The one-dimensional soft-Coulomb model of He–H–H

Four electrons on a continuous line repel by w(r) = 1/√(r² + 1), in atomic units. Fixed nuclei of charges 2, 1 and 1 at x = −2, 0 and 2 attract each with v(x) = −2/√((x + 2)² + 1) − 1/√(x² + 1) − 1/√((x − 2)² + 1). E is the lowest singlet. Nuclear repulsion is not included.

Bounds, including those on v, orbital energies and Onsager's cost, are rounded outwards (lower ones down, upper ones up). Gaps and the percentage recovered come from the printed numbers.

Cutting the line at ±13 with Neumann conditions can only lower E, and v ≥ −0.325 outside. With one, two, three or four electrons out there, their repulsion dropped and the rest bounded as below, the energy is at least −4.961 − 0.325 = −5.286, −3.968 − 2 × 0.325 = −4.618, −2.309 − 3 × 0.325 = −3.284 or −4 × 0.325 = −1.300. So a lower bound for |x| < 13 holds on the whole line, up to −5.286.

At the nuclei, v(−2) = −2 − 1/√5 − 1/√17 = −2.690, v(0) = −2/√5 − 1 − 1/√5 = −2.342 and v(2) = −2/√17 − 1/√5 − 1 = −1.932. Inside the cuts, orbitals 1 to 5 have energies of at least −2.309, −1.851, −1.425, −1.040, −0.760. Dropping w gives E ≥ −2 × 2.309 − 2 × 1.851 = −8.320.

Onsager: w is positive definite, so the four electrons with countercharges 1.5, 0.9 and 0.9 at −2, 0 and 2 have energy ≥ 0, self-terms included. In place of their repulsion, v becomes −0.5/√((x + 2)² + 1) − 0.1/√(x² + 1) − 0.1/√((x − 2)² + 1), at a cost of ½(4 + 1.5² + 0.9² + 0.9²)w(0) + 2.16w(2) + 1.35w(4) ≤ 5.229. The new levels inside the cuts give E ≥ −2 × 0.377 − 2 × 0.175 − 5.229 = −6.333, recovering 69% of w's effect (about 2.88).

A preliminary trial state gives E ≤ −5.43. Bazley's inequality w ≥ P[P(w + c)⁻¹P]⁻¹P − c holds for any projection P and shift c > 0. If P keeps the orbital products with energy under the cutoff −5.43 + 6c, all others stay at or above −5.43, and a finite matrix gives the bound. Projected singly, the pairs in the orbitals (1,1,2,2), even or odd under exchange, would trade means for harmonic means:
pair | number | ⟨w⟩ | 1/⟨1/(w + 0.02)⟩ − 0.02
(1,1) even | 1 | 0.707 | 0.625
(1,2) odd | 3 | 0.530 − 0.112 ≈ 0.418 | 0.370
(1,2) even | 1 | 0.530 + 0.112 ≈ 0.642 | 0.532
(2,2) even | 1 | 0.566 | 0.432
First order is about −8.320 + 0.707 + 3 × 0.418 + 0.642 + 0.566 ≈ −5.151. The cutoff −5.31 keeps 140 singlets and gives −5.457. The best trial state's main configurations in the first eight orbitals have these uncertified weights.
orbitals | energy | in that matrix's lowest state | in the best trial state
(1,1,2,2) | −2 × 2.309 − 2 × 1.851 = −8.320 | 0.6435 | 0.6376
(1,1,2,4) | −2 × 2.309 − 1.851 − 1.040 = −7.509 | 0.1361 | 0.1387
(1,1,2,3) | −2 × 2.309 − 1.851 − 1.425 = −7.894 | 0.1140 | 0.1140
(1,2,2,3) | −2.309 − 2 × 1.851 − 1.425 = −7.436 | 0.0683 | 0.0676
(1,1,3,3) | −2 × 2.309 − 2 × 1.425 = −7.468 | 0.0058 | 0.0061
(1,2,3,3) | −2.309 − 1.851 − 2 × 1.425 = −7.010 | 0.0043 | 0.0047
(1,1,2,5) | −2 × 2.309 − 1.851 − 0.760 = −7.229 | 0.0046 | 0.0044
all others | – | 0.0234 | 0.0269

Rayleigh–Ritz with walls at ±13 gives upper bounds, and gaps are relative to w's effect, 2.88.
c | cutoff | Neumann states | lower | upper | gap | time
0.02 | −5.31 | 140 | −5.457 | −5.439 | 0.63% | 90 ms
0.15 | −4.53 | 360 | −5.4479 | −5.4405 | 0.26% | 0.18 s
0.3 | −3.63 | 901 | −5.4445 | −5.4411 | 0.12% | 0.47 s
With fewer states, Neumann cuts at ±4 give −5.568 inside but only −6.597 outside, and walls there give −5.270. Neumann cuts at ±8 give −5.447 inside but only −5.513 outside, and walls there give −5.440. Altogether −5.4445 ≤ E ≤ −5.4411.

Moving the three nuclei gives:
spacings | nuclear repulsion | that plus E
1, 1 | 3w(1) + 2w(2) = 3.0157 | [−3.2121, −3.2073]
1.5, 1.5 | 3w(1.5) + 2w(3) = 2.2966 | [−3.5221, −3.5155]
2, 2 | 3w(2) + 2w(4) = 1.82671 | [−3.6178, −3.6143]
2.5, 2.5 | 3w(2.5) + 2w(5) = 1.5064 | [−3.6292, −3.6241]
3.5, 3.5 | 3w(3.5) + 2w(7) = 1.1070 | [−3.5960, −3.5893]
So along this path the total has a local minimum between (2, 2) and (3.5, 3.5).